Lower bounds from smaller clusters, for a negative biexciton with hole mass 2 and electron masses 2, 2 and 1 in a plane

Five point charges move in a continuous plane, with H = Σ pᵢ²/2mᵢ + Σᵢ<ⱼ qᵢqⱼ/rᵢⱼ and ħ = 1. Particles 1 to 5 have charges +1, +1, −1, −1, −1 and masses 2, 2, 2, 2, 1. E is the bottom of the spectrum, at zero total momentum, with identical particles symmetric in space. Labels such as 13 name groups of particles. Bound E by splitting H.

Bounds are rounded outwards (lower ones down, upper ones up). Gaps, and percentages of them, come from the printed numbers.

If H is split into pieces, E is at least the sum of their ground energies. An attraction −g/r with kinetic energy νk²/2, where the momentum k is conjugate to the separation, has the ground energy −2g²/ν. An isolated pair has ν = 1/mᵢ + 1/mⱼ:
attracting pairs | g | ν | energy alone
13, 14, 23, 24 | 1 | 1 | −2
15, 25 | 1 | 1.5 | −4/3

Drop the repulsions (12, 34, 35, 45) and divide each particle's kinetic energy equally among its attractions. Rounded down, the pairs get ν₁₃ = ν₁₄ = ν₂₃ = ν₂₄ = 5/12; ν₁₅ = ν₂₅ = 2/3, so E ≥ −2[4 × 1/(5/12) + 2 × 1/(2/3)] = −25.200. Better, particle 1 gives 0.5 to 13 and 0.5 to 14; 2 gives 0.5 to 23 and 0.5 to 24; 3 gives 0.5 to 13 and 0.5 to 23; 4 gives 0.5 to 14 and 0.5 to 24; 5 gives 0.5 to 15 and 0.5 to 25. Then ν₁₃ = ν₁₄ = ν₁₅ = ν₂₃ = ν₂₄ = ν₂₅ = 0.5, and E ≥ −2[6 × 1/0.5] = −24.000.

At zero total momentum p₁ can be eliminated, and any combination Σcₙpₙ with cⱼ − cᵢ = 1 (and c₁ = 0) is conjugate to the separation of i and j. A semidefinite program picks
k₁₃ = 0.545p₂ + p₃ + 0.394p₄ + 0.395p₅, ν₁₃ = 0.679
k₁₄ = 0.545p₂ + 0.394p₃ + p₄ + 0.395p₅, ν₁₄ = 0.679
k₁₅ = 0.333p₂ + 0.241p₃ + 0.241p₄ + p₅, ν₁₅ = 0.869
k₂₃ = −0.545p₂ + 0.455p₃ − 0.151p₄ − 0.15p₅, ν₂₃ = 0.679
k₂₄ = −0.545p₂ − 0.151p₃ + 0.455p₄ − 0.15p₅, ν₂₄ = 0.679
k₂₅ = −0.333p₂ − 0.092p₃ − 0.092p₄ + 0.667p₅, ν₂₅ = 0.869
To three decimals, Σνk² is 0.999p₂² + 0.998p₃² + 0.998p₄² + 1.498p₅² + 0.999p₂·p₃ + 0.999p₂·p₄ + 0.999p₂·p₅ + 0.999p₃·p₄ + 0.998p₃·p₅ + 0.998p₄·p₅, and twice the kinetic energy is p₂² + p₃² + p₄² + 1.5p₅² + p₂·p₃ + p₂·p₄ + p₂·p₅ + p₃·p₄ + p₃·p₅ + p₄·p₅. Unrounded, the latter minus the former is positive semidefinite. So E ≥ −2[4 × 1/0.679 + 2 × 1/0.869] ≥ −16.386.

A triple can also keep part of a repulsion. Each takes a positive part of the kinetic form, which fixes its three ν (rounded here, with their shares of the isolated values; the rest of each is spent in triples that lack that pair). Its energy is at least inf (hφ)/φ for its Hamiltonian h and any φ > 0 (Barta). Here log φ is a polynomial of 255 terms in compactified distances, and Bernstein expansions verify the infimum. With optimized shares:
134 (and likewise 234): potential −0.36/r₁₃ − 0.36/r₁₄ + 0.5/r₃₄, with ν₁₃ = 0.3075 (31%), ν₁₄ = 0.3075 (31%), ν₃₄ = 0.0388 (3.9%). Its pair 13 alone would have −0.8429, and the triple is above −0.8520.
135 (and likewise 145, 235, 245): potential −0.33/r₁₃ − 0.435/r₁₅ + 0.5/r₃₅, with ν₁₃ = 0.2783 (28%), ν₁₅ = 0.4726 (32%), ν₃₅ = 0.1265 (8.4%). Its pair 15 alone would have −0.8008, and the triple is above −0.8139.
123 (and likewise 124): potential −0.31/r₁₃ − 0.31/r₂₃ + 0.435/r₁₂, with ν₁₃ = 0.2839 (28%), ν₂₃ = 0.2839 (28%), ν₁₂ = 0.0177 (1.8%). Its pair 13 alone would have −0.6770, and the triple is above −0.6913.
125: potential −0.13/r₁₅ − 0.13/r₂₅ + 0.13/r₁₂, with ν₁₅ = 0.2034 (14%), ν₂₅ = 0.2034 (14%), ν₁₂ = 0.0036 (0.36%). Its pair 15 alone would have −0.1662, and the triple is above −0.2223.
So E ≥ −2 × 0.8520 − 4 × 0.8139 − 2 × 0.6913 − 0.2223 ≥ −6.565.

From above, 300 correlated Gaussians give E ≤ −4.503, in ball arithmetic. Relative to that energy:
pieces | E ≥ | gap | seconds
pairs, equal shares | −25.200 | 460% | –
pairs, tuned shares | −24.000 | 433% | –
pairs, mixed momenta | −16.386 | 264% | 0.02
triples | −6.565 | 46% | 160
Thus −6.565 ≤ E ≤ −4.503, from the row for triples. Triples close 83% of the gap that pairs leave.

The rest is uncertified. The triples' own trial energies add up to −6.484, so up to about 3.9% of their gap comes from bounding them, and the rest from the splitting. With the repulsions dropped, the best triples would give about −15.6. In the Gaussian state the repulsion is 1.69 (12), 1.61 (34) and 1.95 (35, 45), or 44% of the pairs' gap of 11.883. Each triple's mean in that state exceeds its bound. The last column is the loss, relative to |E|, of the best splitting without that triple and its copies.
triple | mean | excess, over all copies | loss without it
134 (×2) | −0.6101 | 0.4838 | 33%
135 (×4) | −0.5669 | 0.9880 | 57%
123 (×2) | −0.4822 | 0.4182 | 30%
125 | −0.0510 | 0.1713 | 1.2%

The relaxations' optimal ⟨1/r⟩, beside the Gaussian state's:
pairs | coupling | pairs' optimum | triples' optimum | Gaussians
12 | +1 | dropped | 1.1 | 1.69
13, 14, 23, 24 | −1 | 5.89 | 3.0 | 2.88
15, 25 | −1 | 4.60 | 2.3 | 1.36
34 | +1 | dropped | 0.95 | 1.61
35, 45 | +1 | dropped | 0.75 | 0.975